Ising complete graph of six spins with a uniform cavity mode

With Pauli matrices X, Y, Z, and no cut-off on the quanta, whose energy is the unit,
H = h + a†a + gV(a + a†), g = 0.3,
h = 0.25(X₁ + X₂ + X₃ + X₄ + X₅ + X₆) + 0.25(Z₁Z₂ + Z₁Z₃ + Z₁Z₄ + Z₁Z₅ + Z₁Z₆ + Z₂Z₃ + Z₂Z₄ + Z₂Z₅ + Z₂Z₆ + Z₃Z₄ + Z₃Z₅ + Z₃Z₆ + Z₄Z₅ + Z₄Z₆ + Z₅Z₆),
V = Z₁ + Z₂ + Z₃ + Z₄ + Z₅ + Z₆.
Enclose the lowest energy E.

Bounds are rounded outwards (lower ones down, upper ones up). Gaps come from the printed numbers.

h has the lowest level −1.83696. With |A|² = A†A, dropping |a + gV|² leaves h − 0.09V² ≥ −2.088, where
V² = 6 + 2(Z₁Z₂ + Z₁Z₃ + Z₁Z₄ + Z₁Z₅ + Z₁Z₆ + Z₂Z₃ + Z₂Z₄ + Z₂Z₅ + Z₂Z₆ + Z₃Z₄ + Z₃Z₅ + Z₃Z₆ + Z₄Z₅ + Z₄Z₆ + Z₅Z₆).
The bound ignores the commutators
C = [h, V] = −0.5i(Y₁ + Y₂ + Y₃ + Y₄ + Y₅ + Y₆),
D = [V, C] = −X₁ − X₂ − X₃ − X₄ − X₅ − X₆,
C†C = 1.5 + 0.5(Y₁Y₂ + Y₁Y₃ + Y₁Y₄ + Y₁Y₅ + Y₁Y₆ + Y₂Y₃ + Y₂Y₄ + Y₂Y₅ + Y₂Y₆ + Y₃Y₄ + Y₃Y₅ + Y₃Y₆ + Y₄Y₅ + Y₄Y₆ + Y₅Y₆).

Eigenstates have ⟨[H, Va]⟩ = ⟨(C − V)a − gV²⟩ = 0. Adding cg times this and its adjoint turns the square into |a + g(1 − c)V − gcC|², and leaves h − g²[(1 + c²)V² − c(1 − c)D + c²C†C]. Its lowest level, a lower bound on E for any c, is at least −2.033 at c = 0.15, −2.025 at 0.2, −2.023 at 0.25, −2.026 at 0.3 and −2.049 at 0.4 (near the best of eleven values tried, 20 ms in all). For c = 0.25 the operator is
h − 0.095625V² + 0.016875D − 0.005625C†C = −0.5821875 + 0.233125(X₁ + X₂ + X₃ + X₄ + X₅ + X₆) − 0.0028125(Y₁Y₂ + Y₁Y₃ + Y₁Y₄ + Y₁Y₅ + Y₁Y₆ + Y₂Y₃ + Y₂Y₄ + Y₂Y₅ + Y₂Y₆ + Y₃Y₄ + Y₃Y₅ + Y₃Y₆ + Y₄Y₅ + Y₄Y₆ + Y₅Y₆) + 0.05875(Z₁Z₂ + Z₁Z₃ + Z₁Z₄ + Z₁Z₅ + Z₁Z₆ + Z₂Z₃ + Z₂Z₄ + Z₂Z₅ + Z₂Z₆ + Z₃Z₄ + Z₃Z₅ + Z₃Z₆ + Z₄Z₅ + Z₄Z₆ + Z₅Z₆).

The adiabatic bound works with the coordinate q = (a + a†)/2 instead. The zero-point energy of an oscillator of frequency κ gives a†a ≥ (1 − κ²)q² − (1 − κ)/2, and what is left can be minimized at each q. The lowest level of h + 0.6qV is concave in q, so it lies above its chords, and its slope is at most 3.6 in size. At q = 0, ±0.4, …, ±2.4 it is at least −1.837, −1.94, −2.248, −2.758, −3.469, −4.372, −5.459. With κ = 0.6 the worst piece is 3.181 − 3.6q + 0.64q² − 0.2, at q ≈ 2.813, so E ≥ −2.082. A finer and wider grid gives −2.039 at κ = 0.6, and a coherent state at q = 0 gives E ≤ −1.836.

Ritz gives −1.928 with 1 quantum, −1.9473 with 2, −1.95314 with 4 and −1.9534803 with 8. From below, E ≥ x if every 64×64 pivot Fₙ = h + n − x − (n + 1)g²VFₙ₊₁⁻¹V is positive, where a completed square shows Fₙ ≥ n/2 for large n. With that and Ritz at 23 quanta, E is in [−1.9534810, −1.9534809] (90 ms). Relative to the shift from h's level (≈ 0.117) the gaps are 115% (square), 59% (commutator) and 73% (adiabatic).

uncertified means | h | V² | D | C†C
lowest level at c = 0 | −1.75 | 3.73 | 5.87 | 2.31
at c = 0.25 | −1.75 | 3.75 | 5.88 | 2.31
Ritz state, with ⟨a†a⟩ ≈ 0.099 | −1.72 | 3.18 | 5.49 | 3.17

As g varies, with the lower bounds on the left:
g | square | commutator (c) | adiabatic (κ) | E | coherent state
0.075 | −1.850 | −1.846 (0.25) | −1.852 (0.97) | [−1.843, −1.842] | −1.836
0.15 | −1.889 | −1.874 (0.25) | −1.888 (0.9) | [−1.861, −1.860] | −1.836
0.225 | −1.962 | −1.926 (0.25) | −1.940 (0.8) | [−1.894, −1.893] | −1.836
0.3 | −2.088 | −2.023 (0.25) | −2.039 (0.6) | [−1.954, −1.953] | −1.836
0.45 | −3.788 | −3.782 (0.03) | −4.192 (0.05) | [−3.721, −3.720] | −3.697
0.6 | −9.290 | −9.289 (0.01) | −9.772 (0) | [−9.274, −9.273] | −9.263